Young-diagram inequalities for the SU(4) three-leg triangular strip

For each n ∈ ℤ, the sites aₙ, bₙ and cₙ have four states (colours), P swaps two sites, and

H = Σₙ [4 [P(aₙ, aₙ₊₁) + P(bₙ, bₙ₊₁) + P(cₙ, cₙ₊₁)] + 3 [P(aₙ, bₙ) + P(bₙ, cₙ) + P(bₙ, aₙ₊₁) + P(cₙ, bₙ₊₁)]].

Bound the ground-state energy per cell, e, in exact rationals.

Bounds are rounded outwards (lower ones down, upper ones up), but values after ≈ are rounded to the nearest. The gap and percentages come from the printed bounds.

Averaged over n, let x = ⟨P(aₙ, aₙ₊₁) + P(cₙ, cₙ₊₁)⟩/2, y = ⟨P(bₙ, bₙ₊₁)⟩ and z = ⟨P(aₙ, bₙ) + P(bₙ, cₙ) + P(bₙ, aₙ₊₁) + P(cₙ, bₙ₊₁)⟩/4, so that e = 8x + 4y + 12z. A block here is two groups of sites, with one coupling inside each and one between them. The sum P(A) of all swaps in a group equals Σ(column − row) over the boxes of its Young diagram, which has at most four rows and is written by row lengths. The swaps across are P(A; B) = P(A ∪ B) − P(A) − P(B), and α⊗β → γ gives the diagrams of A, B and A ∪ B. A block's lowest level, averaged over its images under the lattice's symmetries, is a linear inequality on the means, and a linear program combines these.

Single bonds give x ≥ −1, y ≥ −1 and z ≥ −1, so e ≥ −8 − 4 − 12 = −24. Such blocks of three or four gain nothing in x, y and z alone.

Blocks of five sites:
- P(a₁, b₁, b₂, a₃; a₂) is least for [211]⊗[1] → [2111], at −5 + 2 = −3, so x + z ≥ −3/2 (the last optimum had −2).
- P(b₁, c₁, a₂, b₃; b₂) is least for [211]⊗[1] → [2111], at −5 + 2 = −3, so y + z ≥ −3/2 (was −2).
Then e = 8(x + z) + 4(y + z) ≥ −12 − 6 = −18. An optimal point is x = −1, y = −1, z = −1/2.

Blocks of six sites:
- P(b₁, c₁, a₂, c₂, b₃; b₂) is least for [221]⊗[1] → [2211], at −5 + 2 = −3, tied with [311]⊗[1] → [3111], so 2y + 3z ≥ −3 (was −7/2).
Then e = 2x + 6(x + z) + 2(2y + 3z) ≥ −2 − 9 − 6 = −17. An optimal point is x = −1, y = −3/4, z = −1/2.

Bring in the uncoupled p = ⟨P(aₙ, bₙ₊₁) + P(bₙ, cₙ₊₁) + P(bₙ, aₙ₊₂) + P(cₙ, bₙ₊₂)⟩/4 and q = ⟨P(aₙ, aₙ₊₂) + P(cₙ, cₙ₊₂)⟩/2, which must cancel in the end:
- P(a₁, b₁, a₂, b₂, a₃) is least in [2111], at −1 − 2 − 3 + 1 = −5, so 2x + y + 4z + 2p + q ≥ −5.
- 2P(b₁, a₂, a₃; a₁, b₂) − P(a₁, b₂) is least for [111]⊗[2] → [2111], at 2(−5 + 3 − 1) − 1 = −7, tied with [21]⊗[11] → [2111] and [21]⊗[2] → [221], so 2x + 2y + 6z − p + 2q ≥ −7.
- 2P(a₁, a₃; a₂) − P(a₁, a₃) is least for [11]⊗[1] → [111], at 2(−3 + 1) − (−1) = −3, tied with [2]⊗[1] → [21], so 4x − q ≥ −3.
- P(b₁, c₁, a₂, c₂, a₃; b₂) is least for [221]⊗[1] → [2211], at −5 + 2 = −3, tied with [311]⊗[1] → [3111], so y + 4z ≥ −3.
Then e = (4/13)(2x + y + 4z + 2p + q) + (8/13)(2x + 2y + 6z − p + 2q) + (20/13)(4x − q) + (88/65)(y + 4z) + (36/65)(2y + 3z) ≥ −20/13 − 56/13 − 60/13 − 264/65 − 108/65 = −1052/65 ≈ −16.1846. An optimal point is x = −107/130, y = −3/5, z = −3/5, p = −2/65, q = −19/65.

All two-group blocks of up to six among seven consecutive sites (ordered a₁, b₁, c₁, a₂, …), with 9 unknowns, give e ≥ −161/10 = −16.1 from 7 inequalities, a separate certificate that is not printed. The uncoupled p and q were picked with hindsight, by trying subsets of the means in this program's certificate.

From above, take products of antisymmetrized blocks. A swap is −1 inside one, and between blocks its mean is the chance of equal colours. Periods of 1, 2, 3 and 4 cells were searched.
- Single sites, repeated every two cells: give colour 1 to a₁, c₁, colour 2 to b₁, colour 3 to a₂, c₂ and colour 4 to b₂. Then x = 0, y = 0 and z = 0, so e ≤ 0.
- Pairs, repeated every four cells: antisymmetrize a₁a₂ in colours {1, 2}, b₁b₂ in colours {3, 4}, c₁c₂ in colours {1, 2}, a₃a₄ in colours {3, 4}, b₃b₄ in colours {1, 2} and c₃c₄ in colours {3, 4}. Then x = (−4×1 + 4×0)/8 = −1/2, y = (−2×1 + 2×0)/4 = −1/2 and z = (12×0 + 4×1/2)/16 = 1/8, so e ≤ −9/2 = −4.5.
- Up to four sites, repeated every four cells: antisymmetrize a₁b₁a₂a₃ in a singlet, c₁b₂c₂b₃ in a singlet and c₃a₄b₄c₄ in a singlet. Then x = (−4×1 + 4×1/4)/8 = −3/8, y = (3×1/4 − 1)/4 = −1/16 and z = (−8×1 + 8×1/4)/16 = −3/8, so e ≤ −31/4 = −7.75.

Numerically, weighted clusters of 8 sites certify e ≥ −14.602 (0.3 s for the best cluster tried), and a matrix-product state of bond dimension 32 certifies e ≤ −10.208 (31 s). The gap between the rational bounds −161/10 (from all two-group blocks) and −31/4 is 8.35, about 52% of the best upper bound's depth below the infinite-temperature energy of 6.

The matrix-product state has x = −0.473, y = −0.088, z = −0.506, p = 0.232 and q = 0.184 (uncertified).

With coupling J on the z bonds, e = 8x + 4y + 4Jz. Keep to coupled pairs. Other blocks then matter too:
- 2P(b₁, b₂; c₁) − P(b₁, b₂) is least for [11]⊗[1] → [111], at 2(−3 + 1) − (−1) = −3, tied with [2]⊗[1] → [21], so −y + 4z ≥ −3.

J | optimal x, y, z | e ≥
0 to 3/2 | −1, −1, −1/3 | −12 − (4/3)J
3/2 to 7/2 | −1, −3/4, −1/2 | −11 − 2J
7/2 to 6 | −9/10, −3/5, −3/5 | −48/5 − (12/5)J
6 to 16 | −3/4, 0, −3/4 | −6 − 3J